The vertical doublet–quartet gap of GaGe, by partitioning

GaGe has a bond of 2.50 Å, with z pointing from Ga to Ge. Ĥ is the Coulomb Hamiltonian of 7 electrons (56 more are frozen) in 8 orbitals: 13σ² 14σ² 15σ¹ 7π² of Hartree–Fock (ROHF) in cc-pVTZ, and the 3 virtual combinations closest to the STO-3G space. Its rounded integrals define a finite-basis problem, not the continuum one. Energies are in mEh, with totals counted from E(ROHF) = −3998.674 Eh. The spin-averaged Fock levels are 13σ −596 (70% on Ge), 14σ −407 (72% on Ga), 15σ −133 (58% on Ge), 7π −115 (82% on Ge), 8π 137 (82% on Ga) and 16σ 330 (56% on Ga). Percentages are uncertified weights of orbitals on atoms and, below, of vectors in excitations i → a of the ROHF determinant (only the largest are listed). The active orbitals are then relaxed to minimize the mean energy of the two states below (CASSCF), and keep their names.

Bound G = E(quartet) − E(doublet) between the lowest states of each spin in these orbitals (labels in C₂v), from growing sets of perturbatively selected configurations. Bounds are rounded outwards. Widths are taken from the printed bounds; other table entries, intermediate steps and diagnostics use unrounded values.

As an exception, the bounds on G come from the printed bounds on the two energies. The Ritz bound U is rounded up.

Each set starts from the heaviest configuration in its spin's lowest state, as found by an untimed diagonalization. The kept configurations give a Ritz bound U, with residual r. Replacing Ĥ's block among the others by anything smaller gives a lower bound, as a small Schur complement. Two choices are a flat floor q, and a scaled diagonal U + κ(D − U), with D each configuration's mean energy. The best q and κ are found from that whole block, and proved by Cholesky factorizations. For small r, the scaled bound is usually about U − e₂/κ, where e₂ = Σr²/(D − U) is the second-order correction.

The doublet (560 ²A₂ states) starts from ROHF's occupations. Its largest second-order terms are 13.4 (14σ → 16σ), 9.65 (14σ² → 8π²) and 8.23 (15σ 7π → 8π 16σ). 
kept | ms | U | ‖r‖ | q | flat bound | e₂ | κ | scaled bound | state that limits κ
2 | 59 | 42.3 | 189 | 85 | −126.6 | 63.6 | 0.18 | −100.4 | 70% 7π → 8π
7 | 51 | 30.4 | 170 | 86 | −114.4 | 48.5 | 0.22 | −83.5 | 69% 7π → 8π
18 | 48 | 15.0 | 142 | 91 | −96.0 | 31.8 | 0.29 | −62.3 | 73% 7π → 8π
49 | 50 | −6.2 | 91.0 | 112 | −77.2 | 9.81 | 0.43 | −35.4 | 82% 7π → 8π
117 | 60 | −13.8 | 52.9 | 375 | −22.0 | 2.53 | 0.62 | −18.3 | 19% 13σ 14σ → 8π²
253 | 100 | −16.03 | 25.9 | 424 | −17.70 | 0.513 | 0.72 | −16.79 | 26% 13σ 14σ → 8π²
With 117 kept, the scaled bound is 1.7 under the uncertified −16.579, and the flat one 5.4. Plain U − e₂ is no bound: with 49 kept it gives −16.01, above that −16.579.

The quartet (352 ⁴A₂ states) starts from ROHF's occupations. Its largest second-order terms are 9.69 (14σ² → 8π²), 7.97 (14σ → 16σ) and 7.71 (14σ 7π → 15σ 8π). With a residual norm of 174.27 and q = 70, the flat bound is 36.28 − √(33.72² + 174.27²) ≈ −141.3.
kept | ms | U | ‖r‖ | q | flat bound | e₂ | κ | scaled bound | state that limits κ
1 | 17 | 2.6 | 174 | 70 | −141.3 | 55.5 | 0.27 | −110.7 | 50% 14σ → 15σ
5 | 17 | −4.2 | 161 | 71 | −132.7 | 44.2 | 0.30 | −98.6 | 48% 14σ → 15σ
16 | 16 | −26.7 | 115 | 92 | −103.0 | 19.3 | 0.41 | −70.4 | 52% 14σ → 15σ
38 | 18 | −38.4 | 81.0 | 240 | −62.8 | 7.10 | 0.60 | −50.6 | 33% 14σ 7π² → 15σ 8π²
78 | 21 | −43.9 | 46.7 | 328 | −50.6 | 2.07 | 0.68 | −47.2 | 22% 14σ 15σ → 8π²
158 | 34 | −45.43 | 28.4 | 353 | −47.69 | 0.655 | 0.72 | −46.40 | 29% 14σ 15σ → 8π²
With 78 kept, the scaled bound is 1.1 under the uncertified −46.124, and the flat one 4.5. Plain U − e₂ is no bound: with 16 kept it gives −46.0, above that −46.124. Ignoring the signs outside the kept 78, as Gershgorin's discs do, would cut κ from 0.68 to 0.02.

Factorizations show that no other symmetry of either spin in this space falls below its bound. Row by row, with the better lower bound, G lies in [−153.0, 103.0], [−129.0, 79.3], [−85.4, 35.6], [−44.4, −3.0], [−33.4, −25.6] and [−30.37, −28.64]. The last is [−0.827, −0.779] eV, with a width of 5.9% of the uncertified |G| = 29.55 mEh. In this space the quartet is lower, as row 4 is the first to show.

Varying Ga–Ge, with new orbitals and about 45% kept:
Ga–Ge | doublet | energy | quartet | energy | G
2.20 Å | ²B₁, 81% 15σ → 7π | [−4.68, −3.99] | ⁴A₂, 91% ROHF's occupations | [−27.46, −26.87] | [−23.47, −22.19]
2.50 Å | ²A₂, 88% ROHF's occupations | [−16.79, −16.03] | ⁴A₂, 90% ROHF's occupations | [−46.40, −45.43] | [−30.37, −28.64]
2.90 Å | ²B₁, 88% 7π → 15σ | [−11.81, −11.14] | ⁴A₂, 91% ROHF's occupations | [−36.7, −35.6] | [−25.56, −23.79]
3.40 Å | ²B₁, 83% 7π → 15σ | [1.36, 2.00] | ⁴A₂, 89% ROHF's occupations | [−13.12, −12.22] | [−15.12, −13.58]
4.00 Å | ²A₂, 93% ROHF's occupations | [19.141, 19.170] | ⁴A₂, 94% ROHF's occupations | [9.504, 9.551] | [−9.666, −9.590]

So G is lower at 2.50 Å than at any other value shown.